7 repelling beads joined by 9 springs

Classical beads a to g move in a plane. Each of the springs ab, af, bc, be, bf, cd, de, dg, ef has the energy r²/2, and each of the 21 pairs of beads adds 1/r³, r being their distance. Springs can cross. Enclose the lowest energy E₀.

Bounds are rounded outwards (lower ones down, upper ones up), the best c down, and energies in other dimensions up. Gaps come from the printed bounds.

For any w > 0, 1/r³ ≥ m(w) − wr²/2 with m = (5/2)(w/3)^(3/5), and equality at w = 3/r⁵. Giving each pair a weight w leaves Σ m(w) plus a quadratic form in the positions, with the matrix Ω = L − L(w), where L is the springs' graph Laplacian and L(w) that of the weights. So Ω ⪰ 0 proves E₀ ≥ Σ m(w).

Equal weights. The degrees are 2, 4, 2, 3, 3, 3, 1, and det(λ − L) = λ(λ² − 6λ + 7)(λ⁴ − 12λ³ + 48λ² − 72λ + 29). Its lowest nonzero root, 0.62392, must cover the eigenvalue 7w of L(w), so w = 0.08913 (rounded down) and E₀ ≥ 6.36.

Paths. There are 9, 8, 3, 1 pairs at graph distances D = 1, 2, 3, 4. Try w = c/D⁵. By Cauchy–Schwarz a pair's r² is at most D times the sum of r² along a shortest path, so it loads each spring there by c/D⁴, shared equally among such paths. The eight heaviest loads, divided by c, are
de: 1 + 3/16 + (13/6)/81 + (2/3)/256 = 1.2169
bc: 1 + 3/16 + (5/6)/81 + (1/3)/256 = 1.1991
dg: 1 + 2/16 + 2/81 + 1/256 = 1.1536
cd: 1 + 2/16 + (5/6)/81 + (1/3)/256 = 1.1366
ef: 1 + (3/2)/16 + (4/3)/81 + (1/3)/256 = 1.1115
be: 1 + (3/2)/16 + (5/6)/81 + (1/3)/256 = 1.1053
ab: 1 + (3/2)/16 + (2/3)/81 + (2/3)/256 = 1.1046
bf: 1 + 1/16 = 1.0625
Loads up to 1 keep Ω ⪰ 0, so c ≈ 0.8218. The unrounded c gives m ≈ 1.1495, 0.1437, 0.0426, 0.0180 and E₀ ≥ 11.64. Testing Ω directly allows c = 0.8761, for 12.09.

Free weights. E is convex in the Gram matrix of the beads, so its minimum in 6 dimensions is easy to find, and its unrounded distances give the best w, here rounded down.
pairs | D | r | w | m
ab | 1 | 1.284 | 0.86 | 1.18132
af | 1 | 1.258 | 0.952 | 1.25559
bc | 1 | 1.323 | 0.74 | 1.07946
be | 1 | 1.294 | 0.828 | 1.15474
bf | 1 | 1.251 | 0.978 | 1.27606
cd | 1 | 1.314 | 0.765 | 1.10119
de | 1 | 1.332 | 0.715 | 1.05743
dg | 1 | 1.290 | 0.839 | 1.16392
ef | 1 | 1.280 | 0.871 | 1.19036
ac | 2 | 2.543 | 0.0281 | 0.15167
ae | 2 | 2.231 | 0.0543 | 0.22519
bd | 2 | 1.943 | 0.108 | 0.34019
ce | 2 | 1.775 | 0.17 | 0.44662
cf | 2 | 2.460 | 0.0332 | 0.16763
cg | 2 | 2.414 | 0.0365 | 0.17744
df | 2 | 2.543 | 0.0281 | 0.15167
eg | 2 | 2.463 | 0.0331 | 0.16733
ad | 3 | 3.192 | 0.00905 | 0.07685
bg | 3 | 3.233 | 0.00849 | 0.07396
fg | 3 | 3.737 | 0.00411 | 0.04786
ag | 4 | 4.478 | 0.00166 | 0.02778
Ω has the diagonal 0.095, 0.478, 0.227, 0.536, 0.329, 0.134, 0.077, and exact elimination finds only the positive pivots 0.09, 0.271, 0.04, 0.02, 0.109, 0.0006. So E₀ ≥ 12.5142. Weights of 14 digits (<0.01 s) give 12.520245, and with the best of 150 descents in 2D,
12.520245 ≤ E₀ ≤ 12.520246.

Relative to the upper bound, the gap is 49% with equal weights, 7.0% with paths, 3.4% with the best c and under 0.0001% with free weights. The relaxed optimum spans 2 dimensions (numerically), with Σx² = 13.7, 2.41 along its principal axes. In 1D the best found is 16.952.